The saturation field of a spin-½ Heisenberg strip with three sites, two pentagons and one hexagon per cell

Each cell n ∈ ℤ has spins aₙ, bₙ and cₙ of length ½ (ħ = 1), and

H = H₀ − h Sᶻ_total, with H₀ = Σₙ [aₙ·bₙ + aₙ·cₙ + aₙ·bₙ₊₁ + bₙ·cₙ₊₁ − cₙ·aₙ₊₂].

Bracket h_sat, the least h at which the polarized state is a ground state.

Bounds are rounded outwards (lower ones down, upper ones up), but values after ≈ are rounded to the nearest.

The polarized state has ⟨H₀⟩ = 4 × 1/4 − 1/4 = 0.75 per cell. A magnon (one spin lowered by a step) of momentum k costs an eigenvalue of h + T, where the Hermitian matrix T has

T_aa = −1, T_bb = −1.5, T_cc = −0.5, T_ab = 0.5 (1 + e^(ik)), T_ac = 0.5 − 0.5 e^(−2ik), T_bc = 0.5 e^(ik).

With u = cos k, det(h + T) = h³ − 3h² + u²h − 0.5uh + h − 2u⁴ − u³ + u² + 1.25u + 0.75. This is h(h² − 3h + 1.5) at k = 0 and (h − 1)(h² − 2h + 0.5) at k = π. Over all k, the largest root in h occurs at k ≈ 0.501π. Below it a magnon lowers the energy, so h_sat ≥ h₁ ≈ 2.47300.

For each spin let ν = ½ − Sᶻ and β = S⁺. Then, summing the quadratic form over sites, H = const + β†(h + T)β + V, with

V = Σₙ [ν(aₙ)ν(bₙ) + ν(aₙ)ν(cₙ) + ν(aₙ)ν(bₙ₊₁) + ν(bₙ)ν(cₙ₊₁) − ν(cₙ)ν(aₙ₊₂)].

Magnons attract through ν(cₙ)ν(aₙ₊₂), so h₁ might not suffice.

From above, H is the sum of the translates of

K = (1/2) (a₂·b₂ + a₃·b₃ + a₂·c₂ + a₃·c₃) + a₂·b₃ + b₂·c₃ − c₁·a₃ − h[(1/2) (aᶻ₂ + aᶻ₃ + bᶻ₂ + bᶻ₃) + (1/3) (cᶻ₁ + cᶻ₂ + cᶻ₃)],

whose polarized state lies below all its states with 1, 2, 3 and 4 magnons beyond h ≈ 3.3445, 3.002, 2.194 and 1.633 respectively (no larger number needs more than the highest of these), so h_sat ≤ 3.345. Adding to K the best terms that cancel between translates gives 2.47301.

So 2.47300 ≤ h_sat ≤ 2.47301, which is within 0.00001 of h₁. The upper bound comes from K with the best terms added, by a separate certificate that is not printed.

With coupling g on cₙ·aₙ₊₂, the cluster a₁…c₃ confirms each h₁ as h_sat to 0.00001:

g | h₁ | reached at
−0.25 | 2.4994 | k ≈ 0.449π
−0.5 | 2.4856 | k ≈ 0.480π
−1.5 | 2.4663 | k ≈ 0.508π
−2 | 2.4619 | k ≈ 0.513π
−3 | 2.4564 | k ≈ 0.517π